Three-index conditions on a few orbitals: triplet SH⁺, (4e, 6o)

The bond length is set to 1.38 Å. H is the Coulomb Hamiltonian of 4 electrons in the 6 natural orbitals of a ³A₂ CASSCF/def2-SVP solution, with 6 inner orbitals (4 a₁, 1 b₁, 1 b₂) kept full. This finite model is defined by its integrals in double precision, and its lower bounds say nothing about the continuum.

Orbitals (C2v labels; outer means beyond the valence shells):
1 (a₁): S 3sσ
2 (b₁), 3 (b₂): S 3pπ
4 (a₁): partly outer S dσ
5 (a₁), 6 (a₂): outer S dδ

The determinant Φ with occupations |211000⟩ and unpaired spins up lies at −397.6168 hartree. E is H's lowest triplet eigenvalue, in millihartree (mEh) from there, and −E will be called the correlation energy. On which orbitals must T1 and T2′ be imposed to mend the DQG lower bound?

Energy bounds are rounded outwards (lower ones down, upper ones up). The gaps and percentages that follow come from the printed numbers, and are rounded up where marked ≤.

⟨H⟩ is linear in the one- and two-electron density matrices (the moments), so its minimum under conditions that every state obeys is a lower bound, here certified in interval arithmetic. The minimizing moments are called the optimum. With annihilators a, occupations n = a†a and their total N, ⟨B†B⟩ ≥ 0 for any linear combination B of monomials aa (D), a†a† (Q) or a†a (G). For aaa (T1) or a†aa (T2), the three-electron terms cancel in ⟨B†B + BB†⟩ ≥ 0. T2′ is ⟨B†B + CC†⟩ ≥ 0, where C is of type a†aa and B adds single annihilators to it. With S_z = S = 1, the sum rules are ⟨X(N↑ − 3)⟩ = ⟨X(N↓ − 1)⟩ = ⟨XS₊⟩ = 0 for X = 1 or a†a.

Full CI (28 ³A₂ functions) gives a state Ψ with the leading weights |211000⟩ 0.974, |111100⟩ 0.0076, |111010⟩ 0.0065, |120001⟩ 0.0033, |102001⟩ 0.0033, |011200⟩ 0.0022 and occupations 1.973, 0.998, 0.998, 0.012, 0.009, 0.009. Ψ proves E ≤ −38.0197 and is numerically exact, so a lower bound's gap to that is its own slack. DQG gives E ≥ −38.310 in 0.09 s, a gap of 0.2903 mEh, or 0.76% of the correlation energy.

Restricted to k orbitals, T1 and T2′ are matrices with one row for each operator, or C(2k,3) + 2k C(2k,2) + 2k rows. The DQG optimum, with (uncertified) occupations 1.972, 0.998, 0.998, 0.012, 0.010, 0.010, violates them by over 10⁻⁵ on 1 of the 15 pairs, 6 of the 20 triples and 13 of the 15 quadruples of orbitals. An eigenvalue is the least value of a condition's mean square over B with coefficients of norm 1. Each line below adds the conditions on one of the most violated sets to DQG, or on all sets of a size at once, as separate matrices.
orbitals | rows | lowest eigenvalue | E ≥ | DQG gap closed
{2,3} | 32 | −0.00030 | −38.287 | 7.9%
{2,3,4} | 116 | −0.00030 | −38.287 | 7.9%
{1,2,3} | 116 | −0.00030 | −38.287 | 7.9%
{2,3,5} | 116 | −0.00030 | −38.272 | 13%
{1,4,5,6} | 288 | −0.00056 | −38.225 | 29%
{1,2,3,4} | 288 | −0.00048 | −38.2076 | 35%
{1,2,3,5} | 288 | −0.00031 | −38.256 | 19%
{1,2,3,6} | 288 | −0.00031 | −38.256 | 19%
all pairs | 480 | – | −38.287 | 7.9%
all triples | 2320 | – | −38.233 | 27%
all quadruples | 4320 | – | −38.1605 | 51%

Now grow the best of those quadruples, 1 [S 3sσ], 2, 3 [S 3pπ] and 4 [partly outer S dσ], by adding each time the orbital that exposes the lowest eigenvalue. The DQG optimum violates T2′ on the set. Take B₁ = a†₂↓a₂↑a₁↑, B₂ = a†₃↓a₃↑a₁↑ and B₃ = a†₁↓a₄↑a₁↑ (braces are anticommutators).
rounded mean of | Ψ | DQG
{B₁†, B₁} = n₁↑n₂↑(1−n₂↓) + (1−n₁↑)(1−n₂↑)n₂↓ = n₂↓ + n₁↑n₂↑ − n₁↑n₂↓ − n₂↑n₂↓ | 0.9813 | 0.9813
{B₂†, B₂} = n₁↑n₃↑(1−n₃↓) + (1−n₁↑)(1−n₃↑)n₃↓ | 0.9813 | 0.9813
{B₃†, B₃} = n₁↑(1−n₁↓)n₄↑ + (1−n₁↑)n₁↓(1−n₄↑) | 0.0038 | 0.0034
{B₁†, B₂} = [n₁↑ + (1−n₁↑)]a†₂↑a†₃↓a₃↑a₂↓ = a†₂↑a†₃↓a₃↑a₂↓ | −0.0014 | −0.0013
{B₁†, B₃} = −[n₁↑ + (1−n₁↑)]a†₁↓a†₂↑a₄↑a₂↓ = −a†₁↓a†₂↑a₄↑a₂↓ | 0.0430 | 0.0436
{B₂†, B₃} = −[n₁↑ + (1−n₁↑)]a†₁↓a†₃↑a₄↑a₃↓ = −a†₁↓a†₃↑a₄↑a₃↓ | 0.0430 | 0.0436
For B = B₁ + B₂ − 19B₃, the last column gives ⟨B†B + BB†⟩ = 0.9813 + 0.9813 + 361×0.0034 − 2×0.0013 − 38×0.0436 − 38×0.0436 = −0.1262, against 0.0636 in Ψ. With 288 rows on {1,2,3,4} (0.2 s), E ≥ −38.2076: 35% of the DQG gap is closed.

Adding orbital 5 or 6 would expose an eigenvalue of −0.00019 or −0.00019, so 5 [outer S dδ] is next. The previous optimum violates T1 on the enlarged set. Take B₁ = a₅↑a₂↓a₂↑ and B₂ = a₅↑a₃↓a₃↑.
rounded mean of | Ψ | optimum
{B₁†, B₁} = n₂↑n₂↓n₅↑ + (1−n₂↑)(1−n₂↓)(1−n₅↑) = 1 − n₂↑ − n₂↓ − n₅↑ + n₂↑n₂↓ + n₂↑n₅↑ + n₂↓n₅↑ | 0.003265 | 0.003274
{B₂†, B₂} = n₃↑n₃↓n₅↑ + (1−n₃↑)(1−n₃↓)(1−n₅↑) | 0.003265 | 0.003274
{B₁†, B₂} = [n₅↑ + (1−n₅↑)]a†₂↑a†₂↓a₃↓a₃↑ = a†₂↑a†₂↓a₃↓a₃↑ | −0.003248 | −0.003280
In the last column the cross term's size exceeds the Cauchy–Schwarz limit √(0.003274×0.003274) = 0.003274. For B = B₁ + B₂, ⟨B†B + BB†⟩ = 0.003274 + 0.003274 − 2×0.003280 = −0.000012, against 0.000034 in Ψ.
The previous optimum violates T2′ on the enlarged set. Take B₁ = a†₃↓a₃↑a₁↑, B₂ = a†₂↓a₂↑a₁↑, B₃ = a†₁↓a₅↑a₄↑ and B₄ = a†₁↓a₅↑a₁↑, with {B₁†, B₃} = {B₂†, B₃} = 0.
rounded mean of | Ψ | optimum
{B₁†, B₁} = n₁↑n₃↑(1−n₃↓) + (1−n₁↑)(1−n₃↑)n₃↓ = n₃↓ + n₁↑n₃↑ − n₁↑n₃↓ − n₃↑n₃↓ | 0.98135 | 0.98136
{B₂†, B₂} = n₁↑n₂↑(1−n₂↓) + (1−n₁↑)(1−n₂↑)n₂↓ | 0.98135 | 0.98136
{B₃†, B₃} = (1−n₁↓)n₄↑n₅↑ + n₁↓(1−n₄↑)(1−n₅↑) | 0.97433 | 0.97426
{B₄†, B₄} = n₁↑(1−n₁↓)n₅↑ + (1−n₁↑)n₁↓(1−n₅↑) | 0.00844 | 0.00832
{B₁†, B₂} = [n₁↑ + (1−n₁↑)]a†₂↓a†₃↑a₃↓a₂↑ = a†₂↓a†₃↑a₃↓a₂↑ | −0.00135 | −0.00138
{B₁†, B₄} = −[n₁↑ + (1−n₁↑)]a†₁↓a†₃↑a₅↑a₃↓ = −a†₁↓a†₃↑a₅↑a₃↓ | 0.05631 | 0.05659
{B₂†, B₄} = −[n₁↑ + (1−n₁↑)]a†₁↓a†₂↑a₅↑a₂↓ = −a†₁↓a†₂↑a₅↑a₂↓ | −0.05631 | −0.05659
{B₃†, B₄} = [(1−n₁↓)n₅↑ − n₁↓(1−n₅↑)]a†₄↑a₁↑ = −(n₁↓ − n₅↑)a†₄↑a₁↑ | −0.04268 | −0.04306
For B = 3B₁ − 3B₂ − 2B₃ − 49B₄, the last column gives ⟨B†B + BB†⟩ = 9×0.98136 + 9×0.98136 + 4×0.97426 + 2401×0.00832 + 18×0.00138 − 294×0.05659 − 294×0.05659 − 196×0.04306 = −0.15200, against 0.37480 in Ψ. With 580 rows on {1,2,3,4,5} (0.3 s), E ≥ −38.1780: 45% of the DQG gap is closed.

Orbital 6 [outer S dδ] comes last. The previous optimum violates T1 on the enlarged set. Take B₁ = a₆↓a₆↑a₄↑, B₂ = a₅↓a₅↑a₄↑ and B₃ = a₄↑a₁↓a₁↑.
rounded mean of | Ψ | optimum
{B₁†, B₁} = n₄↑n₆↑n₆↓ + (1−n₄↑)(1−n₆↑)(1−n₆↓) = 1 − n₄↑ − n₆↑ − n₆↓ + n₄↑n₆↑ + n₄↑n₆↓ + n₆↑n₆↓ | 0.983256 | 0.983158
{B₂†, B₂} = n₄↑n₅↑n₅↓ + (1−n₄↑)(1−n₅↑)(1−n₅↓) | 0.983256 | 0.983042
{B₃†, B₃} = n₁↑n₁↓n₄↑ + (1−n₁↑)(1−n₁↓)(1−n₄↑) | 0.001124 | 0.001087
{B₁†, B₂} = [n₄↑ + (1−n₄↑)]a†₆↑a†₆↓a₅↓a₅↑ = a†₆↑a†₆↓a₅↓a₅↑ | 0.000561 | 0.000563
{B₁†, B₃} = [n₄↑ + (1−n₄↑)]a†₆↑a†₆↓a₁↓a₁↑ = a†₆↑a†₆↓a₁↓a₁↑ | −0.023381 | −0.023415
{B₂†, B₃} = [n₄↑ + (1−n₄↑)]a†₅↑a†₅↓a₁↓a₁↑ = a†₅↑a†₅↓a₁↓a₁↑ | −0.023381 | −0.023519
For B = B₁ + B₂ + 38B₃, the last column gives ⟨B†B + BB†⟩ = 0.983158 + 0.983042 + 1444×0.001087 + 2×0.000563 − 76×0.023415 − 76×0.023519 = −0.030030, against 0.036778 in Ψ.
The previous optimum violates T2′ on the enlarged set. Take B₁ = a†₁↓a₆↑a₄↑, B₂ = a†₃↓a₆↑a₃↑, B₃ = a†₂↓a₆↑a₂↑ and B₄ = a†₆↓a₄↑a₁↑, with {B₂†, B₄} = {B₃†, B₄} = 0.
rounded mean of | Ψ | optimum
{B₁†, B₁} = (1−n₁↓)n₄↑n₆↑ + n₁↓(1−n₄↑)(1−n₆↑) = n₁↓ − n₁↓n₄↑ − n₁↓n₆↑ + n₄↑n₆↑ | 0.974326 | 0.974181
{B₂†, B₂} = n₃↑(1−n₃↓)n₆↑ + (1−n₃↑)n₃↓(1−n₆↑) | 0.005705 | 0.005686
{B₃†, B₃} = n₂↑(1−n₂↓)n₆↑ + (1−n₂↑)n₂↓(1−n₆↑) | 0.005705 | 0.005686
{B₄†, B₄} = n₁↑n₄↑(1−n₆↓) + (1−n₁↑)(1−n₄↑)n₆↓ | 0.004366 | 0.004340
{B₁†, B₂} = −[n₆↑ + (1−n₆↑)]a†₃↓a†₄↑a₃↑a₁↓ = −a†₃↓a†₄↑a₃↑a₁↓ | 0.042966 | 0.043049
{B₁†, B₃} = −[n₆↑ + (1−n₆↑)]a†₂↓a†₄↑a₂↑a₁↓ = −a†₂↓a†₄↑a₂↑a₁↓ | 0.042966 | 0.043049
{B₁†, B₄} = [n₄↑ + (1−n₄↑)]a†₆↑a†₆↓a₁↓a₁↑ = a†₆↑a†₆↓a₁↓a₁↑ | −0.023381 | −0.023415
{B₂†, B₃} = [n₆↑ + (1−n₆↑)]a†₂↓a†₃↑a₃↓a₂↑ = a†₂↓a†₃↑a₃↓a₂↑ | −0.001354 | −0.001374
For B = B₁ − 10B₂ − 10B₃ + 5B₄, the last column gives ⟨B†B + BB†⟩ = 0.974181 + 100×0.005686 + 100×0.005686 + 25×0.004340 − 20×0.043049 − 20×0.043049 − 10×0.023415 − 200×0.001374 = −0.011029, against 0.001226 in Ψ. With 1,024 rows on {1,2,3,4,5,6} (0.6 s), E ≥ −38.0198: 99.97% of the DQG gap is closed, and 0.0001 mEh (≤ 0.00027% of the correlation energy) is left.

Leaving one orbital out loses part of the full gain, from DQG to T1 and T2′ on all orbitals:
orbital | occupation in Ψ | E ≥ | share of the full gain lost
1 [S 3sσ] | 1.973 | −38.1419 | 42%
2 [S 3pπ] | 0.998 | −38.1905 | 59%
3 [S 3pπ] | 0.998 | −38.1905 | 59%
4 [partly outer S dσ] | 0.012 | −38.0881 | 24%
5 [outer S dδ] | 0.009 | −38.1780 | 55%
6 [outer S dδ] | 0.009 | −38.1780 | 55%